P–H stretches of ethylphosphine with 2 quanta

In ethylphosphine (SMILES CCP), with the dihedral C–C–P–(lone pair) near 60°, take 2 P–H bonds that share their P atom, namely those of the PH₂ group, and no other motion. With Δrᵢ a bond's extension and Morse parameters a = 1.63 Å⁻¹, let xᵢ = aᵢΔrᵢ ∈ ℝ, pᵢ = −i∂/∂xᵢ and yᵢ = 1 − exp(−xᵢ). Masses, angles and B3LYP/def2-SVP force constants, rounded, give in cm⁻¹

H = 45.9(p₁² + p₂²) − 0.16p₁p₂ + 30600y₁² + 30400y₂² − 120y₁y₂.

With eigenvalues E₀ ≤ E₁ ≤ … counted by multiplicity, enclose the cluster E₃ to E₅, in which the bonds share 2 quanta. All claims are about this model, not about experiment.

Bounds, including derived ones and the highest Ritz value, are rounded outwards (lower ones down, upper ones up), and the fraction paid for each cross term is rounded up. Percentages come from the printed numbers.

Uncoupled, the Morse levels are 2370.266(v + ½) − 45.9(v + ½)² for bond 1 and 2362.507(v + ½) − 45.9(v + ½)² for bond 2. In products of those states the cluster's diagonal energies are 6808.3 for |20⟩; 6892.2 for |11⟩; 6792.8 for |02⟩. Moving one quantum gives elements such as ⟨20|H|11⟩ = −5.7; for harmonic bonds 1 and 2 with a single quantum it would be −0.08·25.78 − 60/25.78 = −4.4, where 25.78 is the geometric mean of √(30600/45.9) and √(30400/45.9). The eigenvalues of this block are the usual local-mode estimate, and are not bounds.

To count levels, pay for each cross term out of its two squares (2|ab| ≤ a² + b²). That leaves 0.998 of the pᵢ² terms and 0.998 of the yᵢ² terms, so H is at least a sum of Morse oscillators with levels 2365.525(v + ½) − 45.8082(v + ½)² for bond 1 and 2357.782(v + ½) − 45.8082(v + ½)² for bond 2. It gives E₃ ≥ 6779.4, which is 13.1 too low. But it has just 6 states with at most 2 quanta, and the lowest of the others, |03⟩, proves E₆ ≥ 8862.3.

That is 1969 above the highest Ritz value in those 6 products, 6892.91, so Temple's inequality, with that Ritz vector's variance, gives E₅ ≥ 6892.89. For the other levels it would divide by spacings inside the cluster. Lehmann's method needs only the outer gap: if (H − λ)(H − 8862.3) is negative on a j-dimensional space, then E_(6−j) > λ. The table gives the distance between Lehmann's and Ritz's bounds before rounding (but with their floating-point margins), for three levels and for the widest in the cluster, which is also given relative to the cluster's spread of 100.

quanta in the basis | functions | E₀ | E₃ | E₅ | widest | widest/spread | time
≤ 2 | 6 | 8.8×10⁻⁷ | 0.0020 | 0.0041 | 0.0041 | 0.0041% | 20 ms
≤ 4 | 15 | 1.4×10⁻⁸ | 1.7×10⁻⁵ | 4.5×10⁻⁵ | 4.5×10⁻⁵ | 4.5×10⁻⁵% | 20 ms
≤ 6 | 28 | 1.1×10⁻⁸ | 2.5×10⁻⁷ | 7.1×10⁻⁷ | 7.1×10⁻⁷ | 7.1×10⁻⁷% | 30 ms
≤ 8 | 45 | 1.7×10⁻⁸ | 1.3×10⁻⁸ | 2.8×10⁻⁸ | 2.8×10⁻⁸ | 2.8×10⁻⁸% | 40 ms

The best enclosures are 2343.39122 ≤ E₀ ≤ 2343.39123 and the following. The last column is the Ritz state's weight on products with all quanta in one bond, uncertified.

level | enclosure | block's eigenvalue | which is | weight
E₃ | [6792.48663, 6792.48664] | 6792.48801 | too high | 1.00
E₄ | [6807.97829, 6807.97830] | 6807.97985 | too high | 1.00
E₅ | [6892.89981, 6892.89982] | 6892.90261 | too high | 0.01

The same calculation encloses the lower clusters. The lowest 2 levels of a cluster span [11.338, 11.339] with 1 quantum and [15.491, 15.492] with 2. So for these P–H bonds the span provably grows from 1 to 2 quanta.

Gaps and ratios use the printed bounds unless stated. Intermediate decimals and uncertified values are each rounded from full precision.